An exciton in a polarizable monolayer in a magnetic field

The Rytova–Keldysh attraction with screening length r₀ = 0.5 is v = ∫₀^∞ e^(−t) dt/√(r² + 0.25t²). In excitonic units the relative motion in the continuum plane has H = −½∇² + V, with V = −v + 0.005r² for equal masses and zero pseudomomentum in a field B = 0.2. Enclose E, the second level with angular momentum m = 2.

Bounds are rounded outwards (lower ones down, upper ones up), and coefficients so as to lower each tangent and raise the parabola. Gaps and percentages come from the printed numbers.

On radial functions, with measure r dr, H = −½(d²/dr² + (1/r)d/dr) + 2/r² + V. Near 0, v ≈ 2 ln(0.5615/r) + 4r, and far out v ≈ 1/r − 0.25/r³. Since V ≥ −1/r, the Coulomb level with one node, n = 7/2, gives E ≥ −1²/(2·3.5²) = −2/49. V is convex in 1/r, so it lies above its tangent at r = 5.2, 0.4025 − 2.382/r. Hence E ≥ 0.4025 − 2.382²/(2·3.5²) ≥ 0.1709. V is concave in r², so it lies below the parabola −0.2219 + 0.006637r² that touches at r = 6.7. Its frequency is ω = √0.013274, so E ≤ −0.2219 + 5ω ≤ 0.3542.

Some values, each from the unrounded v:
r | r·v | V | tangent | parabola
0.2 | 0.538 | −2.69 | −11.5 | −0.222
0.6 | 0.793 | −1.32 | −3.57 | −0.220
1 | 0.881 | −0.876 | −1.98 | −0.215
3 | 0.977 | −0.281 | −0.392 | −0.162
4 | 0.986 | −0.167 | −0.193 | −0.116
6 | 0.993 | 0.0144 | 0.00550 | 0.0170
9 | 0.997 | 0.294 | 0.138 | 0.316
10 | 0.998 | 0.400 | 0.164 | 0.442
30 | 1.00 | 4.47 | 0.323 | 5.75

Temple's E ≥ ⟨H⟩ − variance/(ρ − ⟨H⟩) needs a floor ρ under all but two levels of m = 2. The tangent at r = 6, with n = 9/2, gives 0.5379 − 3.141²/(2·4.5²) ≥ 0.2942, which is below E. Counting nodes in a staircase below V gives ρ = 0.505.

Lehmann's and Ritz's bounds from r² (1 + αr)exp(−αr), with a geometric sequence of α chosen afresh in each row. The moments (uncertified) are Ritz's, and the variance is that of the mixture with the highest Temple bound. Gaps are relative to the last ⟨v⟩.
functions | first α | ratio | ⟨r⟩ | ⟨v⟩ | variance | lower | upper | gap/⟨v⟩ | seconds, given the α
2 | 0.75 | 1.2 | 6.28 | 0.223 | 0.012 | 0.256 | 0.323 | 0.31 | 0.01
3 | 0.88 | 1.2 | 5.95 | 0.221 | 0.0057 | 0.279 | 0.306 | 0.13 | 0.01
4 | 0.9 | 1.2 | 6.13 | 0.213 | 0.0025 | 0.291 | 0.304 | 0.060 | 0.02
6 | 0.6 | 1.2 | 5.90 | 0.217 | 7.9e-4 | 0.2954 | 0.2984 | 0.014 | 0.02
9 | 0.5 | 1.2 | 5.93 | 0.216 | 1.1e-4 | 0.29754 | 0.29779 | 0.0012 | 0.03
13 | 0.7 | 1.2 | 5.93 | 0.216 | 1.2e-5 | 0.297705 | 0.297751 | 2.1e-4 | 0.04
18 | 0.4 | 1.2 | 5.93 | 0.216 | 1.6e-6 | 0.2977374 | 0.2977433 | 2.7e-5 | 0.06

So 0.2977374 ≤ E ≤ 0.2977433. Half of the variance comes from r < 7.0 with two functions, and from r < 8.2 with 18. Relative to ⟨v⟩, the earlier lower bounds fall short of the best upper one by 157% (Coulomb) and 59% (tangent).

Varying B:
B | tangent | parabola | lower | upper
0.07 | 0.0101 | 0.0862 | 0.04722 | 0.04723
0.14 | 0.0926 | 0.2269 | 0.17732 | 0.17735
0.2 | 0.1709 | 0.3542 | 0.29773 | 0.29775
0.28 | 0.2809 | 0.5293 | 0.46481 | 0.46492
0.56 | 0.691 | 1.1618 | 1.07903 | 1.07920